Bounds on ground-state correlations in the Hubbard model on the square lattice with diagonal bonds at n = 1/2

Spin-½ electrons move on an infinite two-dimensional lattice. The bond vectors, in the lattice basis, are of two types:
  α (sides): (1,0), (0,1), with t = 1
  β (diagonals): (1,1), (1,−1), with t = −0.3
Each site has eight bonds.

  H = −Σ_bonds t T_ij + Σ_sites U d_i,

with T_ij = Σ_σ (c†_iσ c_jσ + h.c.), n_i = n_i↑ + n_i↓ and d_i = n_i↑ n_i↓. Here U = 8. There are n = 1/2 electrons per site, and e is the ground-state energy per site. What can be proved about ⟨d(00)⟩ and ⟨T(00,01)⟩ and about other local means, in any ground state averaged over the translations and point symmetries of H? Sites are named by position, so 10 is the site at (1,0).

Bounds and proved ranges are rounded outwards (lower ends down, upper ends up), and a tiny safety margin can shift even round values. Percentages and ratios come from the printed numbers.

Averaging also over spin rotations changes none of the means bounded here. The state's expectation values (moments) have the given density, and obey four more kinds of constraint. Minimizing and maximizing a mean over all symmetric moments that do so is a semidefinite program, whose dual certifies the range.

Positivity: ⟨O†O⟩ ≥ 0 for every O on one bond, and for all linear combinations of the following. Operators are taken from windows: those of radius 0 to 3, counted in bonds, around the sites 00 01 10 hold 3, 15, 35 and 63 sites. The largest supplies c_i; b_i. That of radius 0 supplies S_i; {n_i, n_i²}; c_i c_i; c†_i c_j; c_i c_j; ñ_i c_j; S_i c_j; c†_i c_j c_j; S_i S_j; S_i b_j. Here a pair i, j is a bond; ñ_i = n_i − 1; b_iσ = (2n_i,−σ − 1)c_iσ; S is the spin. Adjoints and all spin components are included. Positivity is also imposed for all O on the sites 00 01 10 11. These involve 817 moments and give e ≥ −0.998.

Energy: a ground state lies below every trial state. Uncorrelated sites, filled at random so as to minimize just the on-site terms, have energy 0. A Hartree–Fock state (local spins up to 0.25, a net spin of 0.25 per site) gives e ≤ −0.831. Separate strips holding 3/4 of the bonds, in matrix-product states of bond dimension 120, give e ≤ −0.815. So the moments' energy is held below −0.831.

Stationarity: ⟨[H, O]⟩ = 0 for every number-conserving O. A search among O of low degree gave nine independent equations with no new moments, raising the bound to −0.997. Examples follow. We write P_ij = c†_i↑ c†_i↓ c_j↓ c_j↑ + h.c., X_ij = Σ_σ (c†_iσ c_jσ + h.c.) n_i,−σ, Y_ij = Σ_σ (c†_iσ c_jσ + h.c.)(n_i,−σ − n_j,−σ)², S_ij = ½ c†_i σ c_j + h.c. (σ being the Pauli matrices) and R_kij = c†_k↑ c†_k↓ (c_i↓ c_j↑ + c_j↓ c_i↑) + h.c.
O = Σ_σ n_i,−σ c†_iσ c_jσ − h.c., with i = 20, j = 10, gives after merging equivalent terms
  4⟨d(10)⟩ − ⟨n(10) n(11)⟩ + 4⟨S(10)·S(11)⟩ + 2⟨P(10,11)⟩ − 0.6⟨X(10,11)⟩ + 4⟨Y(10,11)⟩ + 2⟨X(10,21)⟩ + ⟨X(00,20)⟩ − 0.6⟨X(01,20)⟩ − ⟨n(10) T(11,20)⟩ + 0.3⟨n(11) T(10,20)⟩ + 4⟨S(10)·S(11,20)⟩ − 1.2⟨S(11)·S(10,20)⟩ + 2⟨R(10,11,20)⟩ − 0.6⟨R(11,10,20)⟩ − 0.5⟨n(20) T(10,30)⟩ + 2⟨S(20)·S(10,30)⟩ + ⟨R(20,10,30)⟩ + 0.3⟨n(20) T(10,31)⟩ − 1.2⟨S(20)·S(10,31)⟩ − 0.6⟨R(20,10,31)⟩ = 0.
Without stationarity, the moments found at the lowest and highest ⟨d(00)⟩ make it −0.26 and 0.73.
O = Σ_σ n_i,−σ c†_iσ c_jσ − h.c., with i = 22, j = 11, gives after merging equivalent terms
  −1.2⟨d(11)⟩ + 2⟨X(11,12)⟩ + 0.3⟨n(11) n(22)⟩ − 1.2⟨S(11)·S(22)⟩ − 0.6⟨P(11,22)⟩ + 4⟨Y(11,22)⟩ − 0.6⟨X(11,13)⟩ + 2⟨X(01,22)⟩ − 0.3⟨X(00,22)⟩ − ⟨n(11) T(12,22)⟩ + 4⟨S(11)·S(12,22)⟩ + 2⟨R(11,12,22)⟩ + 0.3⟨n(22) T(11,13)⟩ − 1.2⟨S(22)·S(11,13)⟩ − 0.6⟨R(22,11,13)⟩ − ⟨n(22) T(11,23)⟩ + 4⟨S(22)·S(11,23)⟩ + 2⟨R(22,11,23)⟩ + 0.15⟨n(22) T(11,33)⟩ − 0.6⟨S(22)·S(11,33)⟩ − 0.3⟨R(22,11,33)⟩ = 0.
Without stationarity, the moments found at the lowest and highest ⟨d(00)⟩ make it −0.26 and 0.63.

Stability: the state is a ground state of H − μN for some chemical potential μ, so ⟨O†[H − μN, O]⟩ ≥ 0. This is imposed for linear combinations of one-site operators from the window of radius 0. Since μ is unknown, they have to conserve N. For Hermitian O it is the sum rule ⟨[O, [H, O]]⟩ ≥ 0:
  O = d(00) gives 4⟨X(00,01)⟩ − 1.2⟨X(00,11)⟩ ≥ 0;
  O = n(00) gives 4⟨T(00,01)⟩ − 1.2⟨T(00,11)⟩ ≥ 0.

The table has the proved ranges as constraints are added, and then as some are weakened again.
constraints | ⟨d(00)⟩ | ⟨T(00,01)⟩ | seconds
single bonds and energy | 0.0000 to 0.1835 | 0.115 to 1.001 | <0.1
positivity and energy | 0.0000 to 0.0324 | 0.344 to 0.656 | 13
+ stationarity | 0.0000 to 0.0276 | 0.344 to 0.629 | 14
+ stability | 0.0000 to 0.0276 | 0.344 to 0.629 | 14
no energy ceiling | 0.0000 to 0.2501 | −0.114 to 0.631 | 13
no energy ceiling and no stability | 0.0000 to 0.2501 | −0.642 to 0.631 | 12
For ⟨d(00)⟩, stationarity narrows the range by 15%. With no ceiling it is 9.1 times as wide. For ⟨T(00,01)⟩, stationarity narrows the range by 8.7%. With no ceiling it is 2.6 times as wide, and there stability cuts 41% of the range.

With all constraints, the proved ranges are these, beside uncertified values.
mean | bonds apart | proved range | best trial state
⟨d(00)⟩ | 0 | 0.0000 to 0.0276 | 0.0000
⟨T(00,01)⟩ | 1 | 0.344 to 0.629 | 0.398
⟨T(01,10)⟩ | 1 | −0.237 to 0.409 | −0.060
⟨S(00)·S(01)⟩ | 1 | −0.154 to 0.075 | 0.053
⟨S(01)·S(10)⟩ | 1 | −0.276 to 0.096 | 0.062
⟨n(00) n(01)⟩ | 1 | 0.061 to 0.323 | 0.210
⟨n(01) n(10)⟩ | 1 | 0.076 to 0.425 | 0.249
⟨P(01,10)⟩ | 1 | −0.047 to 0.048 | 0.000
⟨P(00,01)⟩ | 1 | −0.033 to 0.046 | 0.000

The sign of the spin correlation is left open for ⟨S(00)·S(01)⟩ and ⟨S(01)·S(10)⟩. The energy itself is known to 20% of the 0.831 gained over the uncorrelated sites: −0.997 ≤ e ≤ −0.831.